The Hartree–Fock weight in BeCl, from energy moments

BeCl has a bond of 1.82 Å, with z pointing from Be to Cl. Ĥ is the Coulomb Hamiltonian of 9 electrons (12 more are frozen) in 8 orbitals: 5σ² 6σ² 2π⁴ 7σ¹ of Hartree–Fock (ROHF) in cc-pVTZ, and the 3 virtual combinations closest to the ANO-RCC-MB space. Its rounded integrals define a finite-basis problem, not the continuum one. Energies are in mEh, with totals counted from E(ROHF) = −474.192 Eh. The spin-averaged Fock levels are 5σ −1081 (84% on Cl), 6σ −544 (89% on Cl), 2π −471 (93% on Cl), 7σ −135 (99% on Be), 3π 126 (93% on Be) and 8σ 358 (74% on Be). Percentages are uncertified weights of orbitals on atoms and, below, of vectors in excitations i → a of the ROHF determinant (only the largest are listed).

ψ is the lowest of 616 ²A₁ states (in C₂v), with energy E₀. Bound w = |⟨Φ|ψ⟩|², for the ROHF determinant Φ, from its Lanczos coefficients a_k (diagonal) and b_k, which encode its energy moments, and a sharp floor under the second level. Bounds are rounded outwards. Widths are taken from the printed bounds; other table entries, intermediate steps and diagnostics use unrounded values.

As exceptions, (V/D)², the share of the variance and the share of the slack come from the printed numbers.

The second ²A₁ level (51% 6σ → 7σ), rounded down, is β = 262. A verified Cholesky factorization of Ĥ − β plus a rank-one term proves that only ψ lies below it (this step needs the whole matrix, and is not timed below). So w is Φ's whole weight below 262. These are the heaviest excitations in ψ, each with the norm V and mean energy D of its part of ĤΦ, and the first-order weight (V/D)² (all uncertified):
excitation | coupling V | energy D | (V/D)² | weight in ψ
2π → 3π | 13 | 381 | 0.0012 | 0.0045
6σ 2π → 3π 8σ | 67 | 1176 | 0.0032 | 0.0040
2π² → 3π² | 57 | 1083 | 0.0028 | 0.0037
6σ 7σ → 3π² | 24 | 568 | 0.0018 | 0.0023
2π 7σ → 3π 8σ | 25 | 679 | 0.0014 | 0.0015

Their V² make up 48% of the variance, b₁² = 138.36². With a₁ = 0, Cantelli's inequality gives w ≥ 262²/(262² + 138.36²) ≈ 0.781. Next, a₂ = 1418.26, so the Ritz values are 709.13 ∓ √(709.13² + 138.36²) = −13.37 and 1431.63. As E₀ is below the first, averaging (Ĥ − 1431.63)² in Φ gives w ≤ (138.36² + 1431.63²)/1445.00² ≈ 0.991 (Gauss). For the other side, the pivots of the Lanczos matrix minus β start from d₁ = −262, with d₂ = 1418.26 − 262 + 138.36²/262 = 1229.3. Closing the chain with a* = β + b₂²/d₂ = 262 + 649.95²/1229.3 = 605.6 makes β an eigenvalue, with the levels −24.8, 262 and 1786.7 (Gauss–Radau) and the lowest eigenvector (1, −0.1790, 0.1846). No spectrum with these moments has less weight below β (Chebyshev–Markov–Stieltjes), so w ≥ 1/(1 + 0.1790² + 0.1846²) ≈ 0.937.

Repeating this for 10 steps (2 ms to find a_k and b_k), the lowest levels also enclose E₀ (Lehmann, Ritz). The last column uses the uncertified w = 0.97805:
k | a_k | b_k | d_k | a* | E₀ ≥ | E₀ ≤ | w ≥ | w ≤ | width/(1 − w)
1 | 0 | 138 | −262 | 189 | −73.1 | 0 | 0.781 | 1 | 10
2 | 1418 | 650 | 1229 | 606 | −24.8 | −13.3 | 0.937 | 0.991 | 2.5
3 | 2000 | 1088 | 1394 | 1112 | −19.1 | −15.6 | 0.965 | 0.987 | 1.0
4 | 2807 | 1643 | 1695 | 1855 | −17.9 | −16.3 | 0.973 | 0.984 | 0.50
5 | 3398 | 1829 | 1544 | 2430 | −17.53 | −16.78 | 0.9754 | 0.9816 | 0.28
6 | 4304 | 2025 | 1874 | 2451 | −17.38 | −17.02 | 0.9765 | 0.9800 | 0.16
7 | 4631 | 2295 | 2181 | 2677 | −17.32 | −17.13 | 0.9771 | 0.9791 | 0.091
8 | 5013 | 2239 | 2336 | 2409 | −17.277 | −17.189 | 0.9774 | 0.9786 | 0.055
9 | 5008 | 2238 | 2599 | 2189 | −17.254 | −17.212 | 0.97775 | 0.97831 | 0.026
10 | 4279 | 2222 | 2090 | 2626 | −17.245 | −17.223 | 0.97786 | 0.97818 | 0.015

At k = 3, 59% of the slack is in the lower bound, whose spectrum puts 0.026 at 262. The true second level has 9.3×10⁻⁵, and the heaviest excited levels have 0.0089 at 302 (58% 2π → 3π), 0.0018 at 565 (62% 6σ 7σ → 3π²) and 0.0010 at 1308 (23% 6σ² 7σ → 3π² 8σ), uncertified. Lowering β to 122 or 39 would leave w ≥ 0.919 or 0.697. Knowing E₀ = −17.23 would give Eckart's w ≥ 262/279.23 ≈ 0.938, and Gordon's w ≤ 1/(1 + (17.23/138.36)²) ≈ 0.985, and then [0.9720, 0.9810] at k = 2, [0.9763, 0.9794] at k = 3 and [0.9772, 0.9786] at k = 4.

Varying Be–Cl, with new orbitals each time:
Be–Cl | b₁ | a₂ | b₂ | β | w ≥ (Cantelli) | w at k = 2 | w later | heaviest excitation
1.60 Å | 145 | 1551 | 697 | 310 | 0.820 | [0.949, 0.992] | [0.9788, 0.9832] at k = 5 | 0.54% 2π² → 3π²
1.82 Å | 138 | 1418 | 650 | 262 | 0.781 | [0.937, 0.991] | [0.9765, 0.9800] at k = 6 | 0.45% 2π → 3π
2.10 Å | 128 | 1212 | 605 | 194 | 0.695 | [0.902, 0.990] | [0.9695, 0.9740] at k = 7 | 0.54% 6σ 2π → 3π 8σ
2.50 Å | 113 | 951 | 572 | 106 | 0.468 | [0.767, 0.987] | [0.9474, 0.9517] at k = 11 | 0.83% 6σ² → 8σ²
2.90 Å | 99 | 767 | 546 | 46 | 0.178 | [0.454, 0.985] | [0.8660, 0.8701] at k = 17 | 5.0% 6σ → 7σ